Bottom of the lowest band, from local energies, in a centred rectangular lattice with plane group c2mm

A particle in the infinite continuum has H = −∇² + V, where

V = C₁
C₁ = cos x cos y

The coordinates are the phases bᵢ·r of the conventional cell's reciprocal basis, so ∇² = ∂x² + 0.75∂y², with energies in units of ħ²b₁²/2m. Reciprocal vectors G = (h, j) have integer entries with h + j even, and |G|² = h² + 0.75j². Bound the least energy E₀, which is measured from V's mean.

Bounds are rounded outwards (lower ones down, upper ones up). Percentages come from the printed numbers.

Term by term, V ≥ v = −(1×1) = −1. To improve on E₀ ≥ −1, write H = (∇ + ∇S)†·(∇ + ∇S) + ε, with S real and periodic. Here ε = V + ∇²S − |∇S|² is the local energy of exp(−S). The first term is nonnegative and annihilates exp(−S), so min ε ≤ E₀ ≤ max ε (Barta).

Build S from C₁. Each symmetrized wave C below has −∇²C = tC, so its coefficient in ∇Cᵢ·∇Cⱼ is that in CᵢCⱼ times (tᵢ + tⱼ − t)/2.

wave | t | size at most
C₁ | 1.75 | 1
C₂ = cos 2y | 3 | 1
C₃ = cos 2x | 4 | 1
C₄ = cos 2x cos 2y | 7 | 1

C₁² = 1/4 + (1/4) C₂ + (1/4) C₃ + (1/4) C₄, so |∇C₁|² = 7/16 + (1/16) C₂ − (1/16) C₃ − (7/16) C₄

For S = s₁C₁, ε has mean −0.4375 s₁², and its terms include C₁ times 1 − 1.75 s₁.

The coefficient 4/7 would make ∇²S cancel V. Tuned for a term-by-term estimate, S = 0.57 C₁ gives
ε = −0.14214375 + 0.0025 C₁ − 0.02030625 C₂ + 0.02030625 C₃ + 0.14214375 C₄.
The waves add up to at most 0.1853 in size, so E₀ ≥ −0.328.

Tuned for the true minimum, S = 0.46 C₁ gives
ε = −0.092575 + 0.195 C₁ − 0.013225 C₂ + 0.013225 C₃ + 0.092575 C₄.
Subdivision proves −0.257 ≤ ε ≤ 0.20 everywhere.

Since min ε is concave in S, it can be maximized numerically, and then proved by subdivision. The listed waves join S in order of their terms' sizes in the last ε above. The shortfall is measured from the upper end of −0.13820197 ≤ E₀ ≤ −0.13820196, which Ritz's method and a Schur complement give in 520 fully symmetric functions (the ground state is positive, so it has that symmetry).

waves in S | rounded coefficient of C₁ | E₀ ≥ | relative shortfall | time
C₁ | 0.46 | −0.257 | 86% | 16 ms
+ C₂, C₄ | 0.54 | −0.164 | 19% | 31 ms
+ C₃ | 0.55 | −0.156 | 13% | 44 ms
+ 4 more from the previous row's ε | 0.56 | −0.1397 | 1.1% | 61 ms
+ 8 more from the previous row's ε | 0.56 | −0.138280 | 0.056% | 0.1 s
+ 16 more from the previous row's ε | 0.56 | −0.1382050 | 0.0022% | 0.6 s

Add one wave to C₁ and optimize again. C₂ with a rounded coefficient of −0.0079 gives E₀ ≥ −0.234 (removing 19% of the shortfall), C₃ with 0.0063 gives −0.234 (19%) and C₄ with 0.017 gives −0.174 (70%).

Second-order perturbation theory gives −1²×(1/4)/1.75 ≈ −0.1429, which is provably too low, by about 3.4% of |E₀|.